Cluster expansion of a lattice gas on the square-octagon lattice: how to share the energy among clusters

The infinite square-octagon lattice consists of the integer points (x, y) with exactly one coordinate divisible by 3, with metric R² = x² + y². Each site has an occupation n = 0 or 1, and H = Σ V nᵢnⱼ + Σ W nᵢnⱼnₖ + Σ Y nᵢnⱼnₖnₗ − Σ μ nᵢ, counting each pair once, with couplings labelled by symmetry class. W acts on every image of the triangle (1,0), (2,0), (0,1) (2 per site). Y acts on every image of the square (0,−1), (−1,0), (1,0), (0,1) (1/4 per site).

class | R² | example | pairs per site
1 | 1 | (1,0) to (2,0) | 1/2
2 | 2 | (1,0) to (0,1) | 1
4 | 5 | (2,0) to (0,1) | 2

Bound the ground-state energy per site, E₀, for (V₁, V₂, V₄, W, Y, μ) = (12, 5, 6, 3, 3, 32), (20, 12, 2, −3, 3, 37) and (6, 2, 1, 1, 1, 13).

With spatial averages θ = ⟨n⟩, P = ⟨nᵢnⱼ⟩, T = ⟨nᵢnⱼnₖ⟩ and U = ⟨nᵢnⱼnₖnₗ⟩, the energy per site is E = (1/2)V₁P₁ + V₂P₂ + 2V₄P₄ + 2WT + (1/4)YU − μθ. If a cluster's energy ε averages to E over its symmetry images, then E₀ ≥ min ε. Equal shares divide each coefficient by the number of such terms in the cluster. Optimized shares, from a linear program, move weight between terms that are congruent under the lattice's symmetries. Consistent marginals also allow differences of congruent products that are not in H, which average to zero too. Every bound is checked exactly on all states. The clusters need not be nested, and a site's letter also stands for its value.

sites | cluster | terms in θ, P₁, P₂, P₄, T, U | states up to symmetry
6 | a (0,−1), b (−2,0), c (−1,0), d (1,0), e (2,0), f (0,1) | 6, 2, 4, 4, 4, 1 | 30
8 | a (0,−2), b (0,−1), c (−2,0), d (−1,0), e (1,0), f (2,0), g (0,1), k (0,2) | 8, 4, 4, 8, 8, 1 | 55
10 | a (0,−1), b (3,−1), c (−2,0), d (−1,0), e (1,0), f (2,0), g (4,0), k (5,0), l (0,1), m (3,1) | 10, 3, 8, 8, 8, 2 | 336
12 | a (0,−2), b (3,−2), c (0,−1), d (3,−1), e (−1,0), f (1,0), g (2,0), k (4,0), l (0,1), m (3,1), o (0,2), p (3,2) | 12, 5, 8, 12, 12, 2 | 1120

The 6-site cluster can be checked by hand. The table below lists its states up to symmetry, with their sums of the terms in θ, P₁, P₂, P₄, T, U, and their energies.
For (12, 5, 6, 3, 3, 32), equal shares for (θ, P₁, P₂, P₄, T, U) are (−16/3, 3, 5/4, 3, 3/2, 3/4), which gives ε₁ ≥ −187/12. Adding −(23/24)(a + f) − (13/12)(b + e) + (49/24)(c + d) − (3/8)(acd + cdf) + (3/8)(acf + adf), which averages to 0, gives ε₁′ ≥ −161/12.
For (20, 12, 2, −3, 3, 37), equal shares are (−37/6, 5, 3, 1, −3/2, 3/4), which gives ε₂ ≥ −62/3. Adding (1/6)(a + f) + (5/3)(b + e) − (11/6)(c + d) − (1/2)cd + (1/2)af, which averages to 0, gives ε₂′ ≥ −33/2.
For (6, 2, 1, 1, 1, 13), equal shares are (−13/6, 3/2, 1/2, 1/2, 1/2, 1/4), which gives ε₃ ≥ −20/3. Adding (1/6)(a + f) − (1/12)(b + e) − (1/12)(c + d) − (1/4)cd + (1/4)af, which averages to 0, gives ε₃′ ≥ −25/4.

abcdef | sums of its terms | 12ε₁ | 24ε₁′ | 12ε₂ | 4ε₂′ | 12ε₃ | 4ε₃′
000000 | 0, 0, 0, 0, 0, 0 | 0 | 0 | 0 | 0 | 0 | 0
000001 | 1, 0, 0, 0, 0, 0 | −64 | −151 | −74 | −24 | −26 | −8
000010 | 1, 0, 0, 0, 0, 0 | −64 | −154 | −74 | −18 | −26 | −9
000011 | 2, 0, 0, 1, 0, 0 | −92 | −233 | −136 | −38 | −46 | −15
000100 | 1, 0, 0, 0, 0, 0 | −64 | −79 | −74 | −32 | −26 | −9
000101 | 2, 0, 1, 0, 0, 0 | −113 | −200 | −112 | −44 | −46 | −15
000110 | 2, 1, 0, 0, 0, 0 | −92 | −161 | −88 | −30 | −34 | −12
000111 | 3, 1, 1, 1, 1, 0 | −87 | −174 | −132 | −44 | −42 | −14
001010 | 2, 0, 0, 0, 0, 0 | −128 | −233 | −148 | −50 | −52 | −18
001011 | 3, 0, 1, 1, 0, 0 | −141 | −282 | −174 | −58 | −66 | −22
001100 | 2, 0, 0, 0, 0, 0 | −128 | −158 | −148 | −66 | −52 | −19
001101 | 3, 0, 2, 0, 0, 0 | −162 | −258 | −150 | −66 | −66 | −23
001110 | 3, 1, 0, 0, 0, 0 | −156 | −240 | −162 | −64 | −60 | −22
001111 | 4, 1, 2, 1, 1, 0 | −136 | −232 | −170 | −66 | −62 | −22
010010 | 2, 0, 0, 0, 0, 0 | −128 | −308 | −148 | −36 | −52 | −18
010011 | 3, 0, 0, 2, 0, 0 | −120 | −315 | −198 | −52 | −66 | −22
010110 | 3, 1, 0, 0, 0, 0 | −156 | −315 | −162 | −48 | −60 | −21
010111 | 4, 1, 1, 2, 1, 0 | −115 | −256 | −194 | −58 | −62 | −21
011110 | 4, 2, 0, 0, 0, 0 | −184 | −322 | −176 | −62 | −68 | −25
011111 | 5, 2, 2, 2, 2, 0 | −110 | −206 | −190 | −66 | −58 | −21
100001 | 2, 0, 0, 0, 0, 0 | −128 | −302 | −148 | −46 | −52 | −15
100011 | 3, 0, 0, 2, 0, 0 | −120 | −312 | −198 | −56 | −66 | −20
100101 | 3, 0, 2, 0, 0, 0 | −162 | −312 | −150 | −54 | −66 | −20
100111 | 4, 1, 2, 2, 2, 0 | −82 | −178 | −176 | −56 | −50 | −15
101011 | 4, 0, 2, 2, 0, 0 | −154 | −322 | −200 | −64 | −80 | −25
101101 | 4, 0, 4, 0, 0, 1 | −187 | −322 | −143 | −61 | −77 | −25
101111 | 5, 1, 4, 2, 2, 1 | −107 | −188 | −169 | −63 | −61 | −20
110011 | 4, 0, 0, 4, 0, 0 | −112 | −322 | −248 | −66 | −80 | −25
110111 | 5, 1, 2, 4, 2, 0 | −74 | −188 | −226 | −66 | −64 | −20
111111 | 6, 2, 4, 4, 4, 1 | −27 | −54 | −195 | −65 | −45 | −15

For (12, 5, 6, 3, 3, 32), take particles only where x + y ≡ 0 mod 2 (8-site cell). Its moments (θ, P₁, P₂, P₄, T, U) are (1/2, 0, 1/2, 0, 0, 1/2), so E₀ ≤ −105/8. The table gives a lowest state of each cluster under equal shares, and its lower bounds. Gaps, in brackets, are relative to the ordering energy (a uniformly random configuration’s energy minus this one’s), −605/64 + 105/8 = 235/64. An entry “same” repeats the bound to its left.

sites | lowest state | equal | optimized | marginals
6 | 101101 | −187/12 (67%) | −41/3 (15%) | −161/12 (7.9%)
8 | 10100101 | −16 (78%) | −161/12 (7.9%) | same
10 | 1101001011 | −167/10 (97%) | −41/3 (15%) | −161/12 (7.9%)
12 | 111100001111 | −248/15 (93%) | −161/12 (7.9%) | −105/8

So E₀ = −105/8. On 6 sites equal shares pick 101101, which, averaged over the cluster's symmetries, gives ⟨b⟩ = 0 but ⟨a⟩ = 1, although these are congruent. On 6 sites optimized shares still allow 011110 (1/3) and 101011 (2/3), which give ⟨acf⟩ = 1/3 but ⟨acd⟩ = 0.

For (20, 12, 2, −3, 3, 37), take particles only where 3x + y ≡ 0, 1, 5 mod 6 (8-site cell). Its moments are (1/2, 0, 0, 1/2, 0, 0), so E₀ ≤ −33/2. Gaps, in brackets, are relative to the ordering energy, −813/64 + 33/2 = 243/64.

sites | lowest state | equal | optimized | marginals
6 | 110011 | −62/3 (110%) | −50/3 (4.4%) | −33/2
8 | 10111101 | −83/4 (112%) | −33/2 | same
10 | 1110000111 | −101/5 (97%) | −50/3 (4.4%) | −33/2
12 | 110011110011 | −20 (92%) | −33/2 | same

So E₀ = −33/2. On 6 sites equal shares pick 110011, which gives ⟨c⟩ = 0 but ⟨a⟩ = 1. On 6 sites optimized shares still allow 001100 (1/3) and 110111 (2/3), which give ⟨af⟩ = 2/3 but ⟨cd⟩ = 1/3.

For (6, 2, 1, 1, 1, 13), take vacancies only where 2x + 3y ≡ 0, 2 mod 6 (8-site cell). Its moments are (5/8, 1/4, 1/4, 3/8, 0, 0), so E₀ ≤ −49/8. Gaps, in brackets, are relative to the ordering energy, −287/64 + 49/8 = 105/64.

sites | lowest state | equal | optimized | marginals
6 | 101011 | −20/3 (33%) | −19/3 (13%) | −25/4 (7.6%)
8 | 10111101 | −29/4 (69%) | −25/4 (7.6%) | same
10 | 1101010111 | −71/10 (59%) | −19/3 (13%) | −25/4 (7.6%)
12 | 110011110011 | −101/15 (37%) | −25/4 (7.6%) | −49/8

So E₀ = −49/8.

The linear programs for the two largest clusters took 0.1 s on 10 sites and 0.4 s on 12 sites.